The anatomy of a DQG certificate for fluoramine (H₂NF) with N–H at 1.5 Å, (14e, 10o)

The model geometry is Cs, with these bond lengths in Å: N–F 1.40; each N–H 1.03. Angles: H1–N–H2 104°, H1–N–F 103°. From there N–H1 and N–H2 are set to 1.5 Å, the pieces moving rigidly. H is the Coulomb Hamiltonian of 14 electrons in the 10 natural orbitals of a ¹A′ CASSCF/cc-pVDZ solution, with 2 inner orbitals (2 a′) kept full. This finite model is defined by its integrals in double precision, and its lower bounds say nothing about the continuum.

Orbitals (Cs labels; main atomic weights):
1 (a′): F 2s
2 (a′): on F; F 2p 86%, N 2s 8%
3 (a″): F 2p
4 (a′): on N; N 2s 75%, F 2p 14%
5 (a′): σ(N–F); F 2p 63%, N 2p 36%
6 (a′): σ(N–H); N 2p 58%, H 1s 40%
7 (a″): σ(N–H); N 2p 52%, H 1s 46%
8 (a′): σ*(N–H); H 1s 56%, N 2p 33%
9 (a″): σ*(N–H); H 1s 53%, N 2p 45%
10 (a′): σ*(N–F); N 2p 56%, F 2p 31%

The determinant Φ with occupations |2222222000⟩ lies at −154.7902 hartree. E is H's lowest singlet eigenvalue, in millihartree (mEh) from there, and −E will be called the correlation energy. Which spin and symmetry blocks of the D, Q and G conditions carry the lower bound, and which squares hold its slack?

Energy bounds are rounded outwards (lower ones down, upper ones up). The gaps and percentages that follow come from the printed numbers, except the channels' shares in Φ and Ψ, which are rounded to add up to 100%.

⟨H⟩ is linear in the one- and two-electron density matrices (the moments), so its minimum under conditions that every state obeys is a lower bound, here certified in interval arithmetic. The minimizing moments are called the optimum. With annihilators a, occupations n = a†a and their total N, ⟨B†B⟩ ≥ 0 for any linear combination B of monomials aa (D), a†a† (Q) or a†a (G). The moments are spin-invariant, and obey the sum rules ⟨X(N − 14)⟩ = ⟨XS_z⟩ = 0 for X = 1 or a†a. So the 14 electrons form 28 singlet and 63 triplet pairs, and the 6 holes 6 and 9. The singlet operators are P(p,q) = (a_p↑a_q↓ + a_q↑a_p↓)/√2, P(p,p) = a_p↑a_p↓ and C(p,q) = (a†_p↑a_q↑ + a†_p↓a_q↓)/√2, and the triplets are represented by R(p,q) = a_p↑a_q↑ and M(p,q) = a†_p↑a_q↓. Each condition thus splits into a singlet and a triplet channel, which are matrices with a row for each operator.

Full CI (2,528 ¹A′ functions) gives a state Ψ with the leading weights |2222222000⟩ 0.861, |2222211110⟩ 0.045, |2222202200⟩ 0.022, |2222220020⟩ 0.020, |2222022002⟩ 0.018, |2222220200⟩ 0.0071 and occupations 1.999, 1.997, 1.996, 1.992, 1.947, 1.888, 1.888, 0.122, 0.113, 0.057. Ψ proves E ≤ −159.90 and is numerically exact, so a lower bound's gap to that is its own slack. DQG gives E ≥ −174.13 in 2.0 s, a gap of 14.23 mEh, or 8.9% of the correlation energy.

The multipliers found write H − L = Σ w B†B, with L the bound and w ≥ 0 in mEh, up to the sum rules and the spin average. So in Φ the squares add up to −L = 174.13 mEh. These are the largest, with the leading terms of each normalized B (all such details are uncertified).
block | terms of B that annihilate Φ | its other terms | w | ⟨B†B⟩ in Φ | product
G singlet A′ | 0.56 C(7,9) + 0.52 C(6,8) − 0.31 C(10,10) + … | −0.21 C(5,5) + 0.19 C(7,7) + 0.17 C(8,6) + 0.17 C(9,7) + 0.16 C(6,6) + … | 855 | 0.061 | 52.2
G singlet A′ | 0.68 C(5,10) + 0.22 C(1,5) + 0.21 C(9,9) + … | 0.20 C(6,6) + 0.20 C(7,7) − 0.17 C(3,3) + 0.16 C(4,4) − 0.13 C(1,1) + … | 1603 | 0.026 | 41.7
G triplet A′ | 0.67 M(7,9) + 0.60 M(6,8) + 0.13 M(1,5) + … | −0.18 M(9,7) − 0.18 M(8,6) + … | 211 | 0.067 | 14.1
Q singlet A′ | 0.77 P†(4,4) − 0.41 P†(2,4) + 0.19 P†(1,10) + … | 0.08 P†(10,10) + 0.08 P†(9,9) + 0.05 P†(8,8) − 0.03 P†(8,10) | 841 | 0.016 | 13.5
That is 70% of the sum.

In Ψ they add up to the gap, and the bound would be exact if every B annihilated Ψ. These are the largest there.
block | terms of B that annihilate Φ | its other terms | w | ⟨B†B⟩ in Ψ | product
G singlet A′ | 0.56 C(7,9) + 0.52 C(6,8) − 0.31 C(10,10) + … | −0.21 C(5,5) + 0.19 C(7,7) + 0.17 C(8,6) + 0.17 C(9,7) + 0.16 C(6,6) + … | 855 | 0.0016 | 1.37
Q singlet A′ | 0.77 P†(4,4) − 0.41 P†(2,4) + 0.19 P†(1,10) + … | 0.08 P†(10,10) + 0.08 P†(9,9) + 0.05 P†(8,8) − 0.03 P†(8,10) | 841 | 0.0013 | 1.09
G singlet A′ | 0.68 C(5,10) + 0.22 C(1,5) + 0.21 C(9,9) + … | 0.20 C(6,6) + 0.20 C(7,7) − 0.17 C(3,3) + 0.16 C(4,4) − 0.13 C(1,1) + … | 1603 | 0.00067 | 1.07
G singlet A″ | 0.48 C(7,8) + 0.44 C(6,9) + 0.39 C(8,9) + … | 0.09 C(8,7) + 0.08 C(9,6) − 0.01 C(9,4) + … | 680 | 0.0014 | 0.952
That is 31% of the sum.

Each channel's share of those two sums, over all its squares before rounding, and the bound without it:
channel | rows | in Φ | in Ψ | E ≥ without it | factor on the gap
D singlet | 55 | 2% | 3% | −176.52 | ×1.17
D triplet | 45 | < 1% | < 1% | −174.13 | ×1.00
Q singlet | 55 | 16% | 20% | −208.6 | ×3.42
Q triplet | 45 | 1% | 12% | −179.68 | ×1.39
G singlet | 100 | 63% | 51% | −557 | ×27.9
G triplet | 100 | 18% | 14% | −183.8 | ×1.68

Without the G singlet, the optimum violates G, for example on orbitals 6, 7 [σ(N–H)] and 8, 9 [σ*(N–H)]. Take B₁ = a†₈↑a₆↑, B₂ = a†₇↑a₉↑ and B₃ = a†₇↓a₉↓.
rounded mean of | Ψ | optimum
B₁†B₁ = n₆↑(1−n₈↑) = n₆↑ − n₆↑n₈↑ | 0.924 | 0.799
B₂†B₂ = (1−n₇↑)n₉↑ = n₉↑ − n₇↑n₉↑ | 0.038 | 0.120
B₃†B₃ = (1−n₇↓)n₉↓ = n₉↓ − n₇↓n₉↓ | 0.038 | 0.120
B₁†B₂ = a†₆↑a₈↑a†₇↑a₉↑ = a†₆↑a†₇↑a₉↑a₈↑ | −0.014 | −0.303
B₁†B₃ = a†₆↑a₈↑a†₇↓a₉↓ = a†₆↑a†₇↓a₉↓a₈↑ | −0.114 | −0.309
B₂†B₃ = a†₉↑a₇↑a†₇↓a₉↓ = −a†₇↓a†₉↑a₉↓a₇↑ | 0.004 | −0.005
For B = B₁ + B₂ + B₃, the last column gives ⟨B†B⟩ = 0.799 + 0.120 + 0.120 − 2×0.303 − 2×0.309 − 2×0.005 = −0.195, against 0.752 in Ψ.

Without the Q singlet, the optimum violates Q, for example on orbitals 6 [σ(N–H)] and 8 [σ*(N–H)]. Take B₁ = a†₈↑a†₈↓ and B₂ = a†₆↑a†₆↓.
rounded mean of | Ψ | optimum
B₁†B₁ = (1−n₈↑)(1−n₈↓) = 1 − n₈↑ − n₈↓ + n₈↑n₈↓ | 0.912 | 0.882
B₂†B₂ = (1−n₆↑)(1−n₆↓) = 1 − n₆↑ − n₆↓ + n₆↑n₆↓ | 0.031 | 0.024
B₁†B₂ = a₈↓a₈↑a†₆↑a†₆↓ = a†₆↑a†₆↓a₈↓a₈↑ | −0.151 | −0.185
In the last column the cross term's size exceeds the Cauchy–Schwarz limit √(0.882×0.024) = 0.145. For B = B₁ + 4B₂, ⟨B†B⟩ = 0.882 + 16×0.024 − 8×0.185 = −0.214, against 0.200 in Ψ.

Without the G triplet, the optimum violates G, for example on orbitals 6, 7 [σ(N–H)] and 8, 9 [σ*(N–H)]. Take B₁ = a†₉↑a₇↓, B₂ = a†₈↑a₆↓ and B₃ = a†₆↑a₈↓.
rounded mean of | Ψ | optimum
B₁†B₁ = n₇↓(1−n₉↑) = n₇↓ − n₇↓n₉↑ | 0.922 | 0.930
B₂†B₂ = n₆↓(1−n₈↑) = n₆↓ − n₆↓n₈↑ | 0.920 | 0.924
B₃†B₃ = (1−n₆↑)n₈↓ = n₈↓ − n₆↑n₈↓ | 0.037 | 0.050
B₁†B₂ = a†₇↓a₉↑a†₈↑a₆↓ = −a†₇↓a†₈↑a₉↑a₆↓ | 0.030 | 0.010
B₁†B₃ = a†₇↓a₉↑a†₆↑a₈↓ = a†₆↑a†₇↓a₉↑a₈↓ | 0.099 | 0.122
B₂†B₃ = a†₆↓a₈↑a†₆↑a₈↓ = −a†₆↑a†₆↓a₈↓a₈↑ | 0.151 | 0.215
For B = B₁ + B₂ − 5B₃, the last column gives ⟨B†B⟩ = 0.930 + 0.924 + 25×0.050 + 2×0.010 − 10×0.122 − 10×0.215 = −0.246, against 0.327 in Ψ.

Without the Q triplet, the optimum violates Q, for example on orbitals 5 [σ(N–F)] and 10 [σ*(N–F)]. For B = a†₅↑a†₁₀↑, B†B = (1−n₅↑)(1−n₁₀↑) = 1 − n₅↑ − n₁₀↑ + n₅↑n₁₀↑ has the mean 0.001 in Ψ, but −0.003 in that optimum.

Without the D singlet, the optimum violates D, for example on orbitals 6 [σ(N–H)], 8 [σ*(N–H)] and 10 [σ*(N–F)]. Take B₁ = a₆↓a₆↑, B₂ = a₈↓a₈↑ and B₃ = a₁₀↓a₁₀↑.
rounded mean of | Ψ | optimum
B₁†B₁ = n₆↑n₆↓ | 0.919 | 0.918
B₂†B₂ = n₈↑n₈↓ | 0.035 | 0.032
B₃†B₃ = n₁₀↑n₁₀↓ | 0.023 | 0.028
B₁†B₂ = a†₆↑a†₆↓a₈↓a₈↑ | −0.151 | −0.174
B₁†B₃ = a†₆↑a†₆↓a₁₀↓a₁₀↑ | −0.008 | −0.043
B₂†B₃ = a†₈↑a†₈↓a₁₀↓a₁₀↑ | 0.003 | −0.010
For B = B₁ + 4B₂ + 2B₃, the last column gives ⟨B†B⟩ = 0.918 + 16×0.032 + 4×0.028 − 8×0.174 − 4×0.043 − 16×0.010 = −0.182, against 0.379 in Ψ.

Dropping a single symmetry block of G gives these lower bounds, and factors on the gap.
symmetry | rows | singlet | triplet
A′ | 58 | −556 (×27.8) | −183.5 (×1.66)
A″ | 42 | −184.9 (×1.76) | −175.41 (×1.09)